Is there a complete gap above band 4 of a square lattice with plane group p4gm?

An atom in the infinite continuum has H = −∇² + V with

V = 2.5 cos x cos y − 1.5 (sin 2x sin y − sin x sin 2y).

Lengths are in units of a/2π and energies of (2πħ/a)²/2m, for a square of side a. Reciprocal vectors G = (h, j) have integer entries, and |G|² = h² + j². Bound Δ = min E₅(k) − max E₄(k), over the whole Brillouin zone of the primitive cell.

Bounds are rounded outwards (lower ones down, upper ones up), and squared distances are rounded up. Percentages and bounds on Δ come from the printed numbers, unless marked “before rounding” or “by slope”.

Term by term V ≥ −(2.5×1 + 1.5×2) = −5.5, and subdividing the cell proves V ≥ v = −3.38. Treated as separate oscillators (uncertified), the wells give Δ ≈ 3.2.

well at (in units of π) | per primitive cell | V | curvatures κ | quanta √(2κ) | lowest level
(0.24, 0.76) | 4 | −3.38 | 4.95, 7.91 | 3.15, 3.98 | 0.19

Symmetry and time reversal leave 1/8 of the zone, a triangle with corners Γ = (0, 0), X = (1/2, 0) and M = (1/2, 1/2), where |k|² ≤ 1/2. Plane waves up to a cutoff give upper bounds. On the rest H(k) ≥ d(G) = (|G| − |k|max)² − 3.38. If every d exceeds 2, subtracting Σ V|G⟩⟨G|V/(d − 2) over them (Schur) gives a lower matrix, whose levels below 2 are lower bounds at every k. Where a coarse search puts the edges, the two matrices give:

G² up to | waves | least d | E₄ at (1/5, 1/5) | E₅ at X
2 | 9 | (√4 − 0.707)² − 3.38 ≈ −1.7 | ≤ 0.81, no lower bound | ≤ 1.78, no lower bound
5 | 21 | (√8 − 0.707)² − 3.38 ≈ 1.1 | ≤ 0.26, no lower bound | ≤ 1.63, no lower bound
13 | 45 | (√16 − 0.707)² − 3.38 ≈ 7.5 | [0.146, 0.159] | [1.4641, 1.4737]
29 | 97 | (√32 − 0.707)² − 3.38 ≈ 21.1 | [0.15362, 0.15365] | [1.46968, 1.46972]

With 97 waves, the symmetry points and corners show that Δ ≤ 1.47 − 0.15 = 1.32:

k | levels for V = 0 | lower bands, roughly | E₄ | E₅
Γ | 0, 1 (×4) | −0.9, −0.7, 0.1 | [0.13, 0.14] | [1.81, 1.82]
X | 1/4 (×2), 5/4 (×4) | −0.8, −0.8, 0.2 | [0.15, 0.16] | [1.46, 1.47]
M | 1/2 (×4), 5/2 (×8) | −0.8, −0.8, 0.1 | [0.09, 0.10] | [1.86, 1.87]

In between, use that H(k) − |k|² is affine in k. Cut the domain into six cells and freeze the four lowest states of each centre. Their top Ritz value is at least E₄ and convex in k, so the corners prove E₄ ≤ 0.23:

corners | top Ritz value there
Γ, (1/4, 0), (1/8, 1/8) | 0.17, 0.18, 0.17
(1/8, 1/8), (1/4, 0), (1/4, 1/4) | 0.17, 0.18, 0.19
(1/4, 0), X, (1/4, 1/4) | 0.18, 0.23, 0.20
(1/4, 1/4), (3/8, 1/8), (1/2, 1/4) | 0.18, 0.17, 0.16
(1/4, 1/4), (1/2, 1/4), M | 0.22, 0.15, 0.15
(3/8, 1/8), X, (1/2, 1/4) | 0.17, 0.20, 0.16

For E₅, cut the domain afresh, and in each cell add to the lower matrix a large multiple of the projector on the centre's four lowest states. That has rank four, so the least eigenvalue μ is still at most E₅. For any point c, μ − |k − c|² is concave in k, so its least value at the corners bounds the whole cell. With rounded entries this gives E₅ ≥ 1.40:

corners | μ there | c | squared distance to c | least difference
Γ, (1/4, 0), (1/4, 1/4) | 1.76, 1.54, 1.40 | (1/4, 1/4) | 0.13, 0.07, 0 | 1.40
(1/4, 0), (3/8, 1/8), (1/4, 1/4) | 1.53, 1.46, 1.47 | (0.33, 0.17) | 0.04, 0.01, 0.02 | 1.45
(1/4, 0), X, (3/8, 1/8) | 1.54, 1.43, 1.46 | X | 0.07, 0, 0.04 | 1.42
(1/4, 1/4), (3/8, 1/8), (1/2, 1/4) | 1.47, 1.46, 1.56 | (0.33, 0.17) | 0.02, 0.01, 0.04 | 1.45
(1/4, 1/4), (1/2, 1/4), M | 1.41, 1.57, 1.83 | (1/4, 1/4) | 0, 0.07, 0.13 | 1.41
(3/8, 1/8), X, (1/2, 1/4) | 1.47, 1.42, 1.55 | X | 0.04, 0, 0.07 | 1.42

Conversely, E₄ ≥ 0.153622 at about (0.203, 0.195), found by the bisection below, and E₅ ≤ 1.469714 at X, so Δ ≤ 1.316092. The slack is the distance to that, as a share of its size. Now bisect the worst cell repeatedly, each half keeping its parent's bound if that is better. Here the corner values and distances aren't rounded. For comparison, the last column uses only that √(E + 3.38) has slope at most 1 in k, with at least as many cells.

cells | max E₄ ≤ | min E₅ ≥ | Δ ≥ | slack | time | Δ ≥, by slope
1 + 1 | 0.42 | 1.34 | 0.92 | 30% | 12 ms | −1.72
6 + 6 | 0.23 | 1.40 | 1.17 | 11% | 94 ms | −0.10
24 + 24 | 0.162 | 1.464 | 1.302 | 1.1% | 0.4 s | 0.60
100 + 100 | 0.15430 | 1.46968 | 1.31538 | 0.054% | 1.6 s | 1.00
400 + 100 | 0.153657 | 1.469680 | 1.316023 | 0.0052% | 3.0 s | 1.18

So 1.316023 ≤ Δ ≤ 1.316092, and the gap is complete. Before rounding, the cutoff's uncertainty in the two levels behind the upper bound makes up 91% of this interval. Discarding the cells whose bounds rule them out puts the maximum within 0.063 of (0.203, 0.195) and the minimum within 0.045 of X, up to symmetry, so the gap is indirect. The oscillator estimate is about 2.4 times the gap.

The same proof at other depths gives:

V scaled by | max E₄ | min E₅ | Δ
0.25 | [1.15, 1.16] | [1.29, 1.30] | [0.13, 0.15]
0.5 | [0.87, 0.89] | [1.41, 1.42] | [0.52, 0.55]
0.75 | [0.54, 0.56] | [1.46, 1.47] | [0.90, 0.93]
1 | [0.153622, 0.153657] | [1.469680, 1.469714] | [1.316023, 1.316092]